Boundary terms in a cluster bound for the two-orbital Kanamori model on the square lattice at n = 2

Spin-½ electrons move on an infinite two-dimensional lattice. Each site i also has a second orbital, labelled i′. The bond vectors, in the lattice basis, are (1,0), (0,1). Each site has four bonds.

  H = Σ_bonds [−t T_ij − t′ T_i′j′] + Σ_sites [(U/2) q_i² + (U₂/2) q_i′² + U′ q_i q_i′ − J_H(2 S_i·S_i′ + (1/2) q_i q_i′ − P_ii′)],

with T_ij = Σ_σ (c†_iσ c_jσ + h.c.), q_i = n_i − 1, S_i the spin at i and P_ij = c†_i↑ c†_i↓ c_j↓ c_j↑ + h.c. Here t = 1, t′ = 1, U = 8, U₂ = 8, U′ = 6.4 and J_H = 0.8. There are n = 2 electrons per site, and e is the ground-state energy per site.

Take the cluster 00 01 10, with sites numbered 1 to 3 in that order. Sites are named by position, so 10 is the site at (1,0). Which equalities between the means of equivalent operators raise its lower bound on e most, starting from equal weights?

Bounds are rounded outwards (lower ones down, upper ones up). Gaps and percentages come from the printed numbers.

Averaging a ground state over the lattice's symmetries keeps its energy and gives equivalent terms equal means. So if a cluster operator h has the same total coefficient, for each type of term, as one cell of H, then e = ⟨h⟩, which is at least the lowest level λ of h over all sectors of particle number and Sᶻ. Particle–hole symmetry makes a chemical potential unnecessary. A cluster's means refer to the lowest state of h, or to a mixture if there are several. The cluster has the bonds 12 13. Equal weights give
  h = −(T_12 + T_13 + T_1′2′ + T_1′3′) + (4/3)(q_1² + q_1′² + q_2² + q_2′² + q_3² + q_3′²) + 2(q_1 q_1′ + q_2 q_2′ + q_3 q_3′) − (8/15)(S_1·S_1′ + S_2·S_2′ + S_3·S_3′) + (4/15)(P_11′ + P_22′ + P_33′),
and e ≥ −3.4625. The largest sector has 400 states. Some of the means that should agree are (uncertified)
  q_1² 0.329, q_2² 0.204;
  q_1′² 0.329, q_2′² 0.204;
  q_1 q_1′ −0.087, q_2 q_2′ −0.051;
  S_1·S_1′ 0.052, S_2·S_2′ 0.127.

Upper bounds come from trial states. Uncorrelated sites, filled at random so as to minimize just the on-site terms, have energy −0.4. A Hartree–Fock state in a doubled cell (local spins up to 0.45 per orbital, hardly any net spin) gives e ≤ −1.2565. Separate strips holding 4/5 of the bonds, in matrix-product states of bond dimension 50, give e ≤ −1.0184. A gap is the distance from a lower bound to −1.2565, relative to the energy −0.4 + 1.2565 = 0.8565 gained over the uncorrelated sites.

If operators F and G are equivalent in the lattice, a multiple of F − G may be added to h, and the best one forces ⟨F⟩ = ⟨G⟩. Below, operators are averaged over the permutations generated by (2 3). For the five types of operator whose means disagree most, among simple ones on up to three orbitals, imposing just the most violated relation gives
  q_1′² T_12 − q_2′² T_12, with mean 0.127: e ≥ −3.3813;
  q_1² T_1′2′ − q_2² T_1′2′, with mean 0.127: e ≥ −3.3813;
  q_1² − q_2², with mean 0.125: e ≥ −3.3485;
  q_1′² − q_2′², with mean 0.125: e ≥ −3.3485;
  S_2·S_2′ − S_1·S_1′, with mean 0.075: e ≥ −3.3841.
Each step below makes such trials and keeps the best, reoptimizing all coefficients. An arrow is a translation, and ~ another symmetry.
step | F | G | their sites | ⟨F⟩, ⟨G⟩ before | both after | lower bound | its rise as a share of the starting gap
1 | q_1² | q_2² | 00 → 01 | 0.329, 0.204 | 0.288 | −3.3485 | 5.2%
2 | S_2·S_2′ | S_1·S_1′ | 01 → 00 | 0.108, 0.054 | 0.067 | −3.2961 | 2.4%
3 | q_1 q_1′ | q_2 q_2′ | 00 → 01 | −0.076, −0.131 | −0.079 | −3.2679 | 1.3%
4 | q_1′² | q_2′² | 00 → 01 | 0.331, 0.230 | 0.292 | −3.1625 | 4.8%
5 | P_11′ | P_22′ | 00 → 01 | −0.019, −0.066 | −0.029 | −3.1463 | 0.7%
6 | q_2′² S_1′·S_2 | q_1′² S_1·S_2′ | 01 00 ~ 00 01 | 0.002, −0.003 | −0.001 | −3.1448 | 0.1%
7 | q_2² S_1·S_2′ | q_1² S_1′·S_2 | 01 00 ~ 00 01 | 0.003, −0.004 | −0.001 | −3.1424 | 0.1%
8 | q_1² T_1′2′ | q_2² T_1′2′ | 00 01 ~ 01 00 | 0.346, 0.341 | 0.345 | −3.1421 | 0.01%

At step 2 the largest mismatch, 0.079 between q_1′² T_12 and q_2′² T_12, would have gained 0.0223, against 0.0524 for the one kept. Steps 6, 7 and 8 bring in operators that h did not contain. Rounded to three decimals, the final certificate adds to h
  1.763(q_1² − q_2²) + 0.792(S_2·S_2′ − S_1·S_1′) + 2.474(q_1 q_1′ − q_2 q_2′) + 1.943(q_1′² − q_2′²) + 0.546(P_11′ − P_22′) + 0.718(q_2′² S_1′·S_2 − q_1′² S_1·S_2′) + 0.774(q_2² S_1·S_2′ − q_1² S_1′·S_2) + 0.139(q_1² T_1′2′ − q_2² T_1′2′).
With 0, 1, 2, … electrons the lowest levels are about 14.00, 5.96, 1.52, −0.61, −2.44, −2.96, −3.142, −2.96, −2.44, −0.61, 1.52, 5.96, 14.00. The proved minimum gives e ≥ −3.1421.

Optimizing the weights of H's terms imposes 5 relations and gives −3.1463. Whole families (on any orbitals, primed or not), with X_ij = Σ_σ (c†_iσ c_jσ + h.c.)(n_i,−σ − ½), Y_ij = Σ_σ (c†_iσ c_jσ + h.c.)(n_i,−σ − n_j,−σ)², S_ij = ½ c†_i σ c_j + h.c. (σ being the Pauli matrices) and R_kij = c†_k↑ c†_k↓ (c_i↓ c_j↑ + c_j↓ c_i↑) + h.c., add to that:
family | more relations | lower bound | share of that gap closed
+ q_k² S_i·S_j | 6 | −3.1422 | 0.2%
+ the families on up to two orbitals together | 9 | −3.1459 | 0.02%
+ the families on up to three orbitals together | 25 | −3.1385 | 0.4%
The single family's largest mismatch at the optimized weights is q_2² S_1·S_2′ 0.002 against q_1² S_1′·S_2 −0.003.
The families q_k² T_ij, q_i² q_j², T_ij, q_i q_j, S_i·S_j, P_ij, X_ij, Y_ij, q_k T_ij, S_k·S_ij and R_kij, with 19 relations in all, gain next to nothing alone and have no row. The last row took 0.9 s from a warm start, and the eight chosen relations reach 99% of its gain over their starting point.

The gap 1.8820 of the best bound splits among the terms of H by the difference of their uncertified means:
term | coefficient per site | mean in the bound | in the best trial state | part of the gap
q_i² | 4 | 0.28289 | 0.08663 | −0.785
q_i′² | 4 | 0.28288 | 0.08663 | −0.785
q_i q_i′ | 6 | −0.08506 | 0.00000 | 0.510
S_i·S_i′ | −1.6 | 0.07253 | 0.20669 | −0.215
P_ii′ | 0.8 | −0.03119 | 0.00000 | 0.025
T_ij | −2 | 1.18755 | 0.40472 | 1.566
T_i′j′ | −2 | 1.18754 | 0.40472 | 1.566

Result: −3.1385 ≤ e ≤ −1.2565, a gap of 220%. The lower bound comes from adding the families on up to three orbitals together, by a separate certificate that is not shown.